Exactly solvable pieces for the mixed-spin (5/2, 2) Heisenberg model on the two-sublattice hyperoctagon lattice

Spins 5/2 (A sites) and 2 (B sites) sit on the infinite hyperoctagon lattice (the cubic three-coordinated net (10,3)-a). Its 3D cell has eight sites (A1 to A4, B1 to B4), and B3(0,0,−1) is B3 shifted by (0,0,−1) cells. Each cell's twelve bonds are equivalent, with J = 1: A1–B1, A1–B2, A1–B3, A2–B1, A2–B3(0,0,−1), A2–B4, A3–B2(1,0,0), A3–B3, A3–B4(0,−1,1), A4–B1, A4–B2(0,1,0), A4–B4(−1,0,0).
H = Σ J Sᵢ·Sⱼ counts each bond once, with ħ = 1. Bound the ground-state energy per site, e.

Decimal bounds are rounded outwards (lower ones down, upper ones up). Gaps and percentages come from the printed numbers.

Let c be the mean of ⟨S·S⟩ over the bonds. There are 3/2 bonds per site, so e = (3/2)c. An operator inequality on a small piece, averaged over its symmetry copies, constrains c in any state. Minimizing e under such constraints gives a lower bound. A piece's sites are numbered as listed, and a sum of spins shares its letter with its quantum number.

Single bonds allow −7 ≤ c ≤ 5 for spins 2 and 5/2, so e ≥ −21/2, with the optimum c = −7.

Stars.
(a) On the three-arm star {B1, A1, A2, A4}, K = S₂+S₃+S₄ and T = S₁+K give S₁·K = (1/2)T(T+1) − (1/2)K(K+1) − 3, with minimum −17 at (K, T) = (15/2, 11/2) (next −15 at (13/2, 9/2), then −13 at (11/2, 7/2)). Its three bonds give 3c ≥ −17, which the last optimum's −21 violates.
By (a), e = (1/2)(3c) ≥ −17/2, now at c = −17/3.

Trial states give upper bounds.
Put B1, B2, B3 and B4 down and A1, A2, A3 and A4 up in every cell. Then 12 of 12 bonds are antiparallel, so c = −5 and e ≤ −15/2 = −7.5.
On each antiparallel bond, with i up and j down, now apply exp(−2iθ SˣᵢSʸⱼ), and write s = sin θ, u = cos θ. These gates commute, and a partner of spin S shortens a site's mean spin by u^(2S). Summing 2S over a site's partners gives m = 12 (A1, A2, A3, A4) and 15 (B1, B2, B3, B4). With g = uᵐ⁻¹, a gated bond's ⟨S·S⟩ is multiplied by gᵢgⱼ + s(gᵢ + gⱼ):
  c = −5u²⁵ − 5su¹¹ − 5su¹⁴
At s = 0.08, c ≈ −5.38294 and e ≤ −8.0744.

Each row keeps the pieces above it, except in the last column. Gaps run from the exact fractions above to the −8.0744 of the gated state, relative to its magnitude.
pieces added | inequalities kept for these pieces (the strongest for each left side) | e ≥ | gap | e ≥ from these and single bonds
single bonds | 2 | −10.5000 | 30% | −10.5000
stars | 1 | −8.5000 | 5.3% | −8.5000

So −8.5000 ≤ e ≤ −8.0744.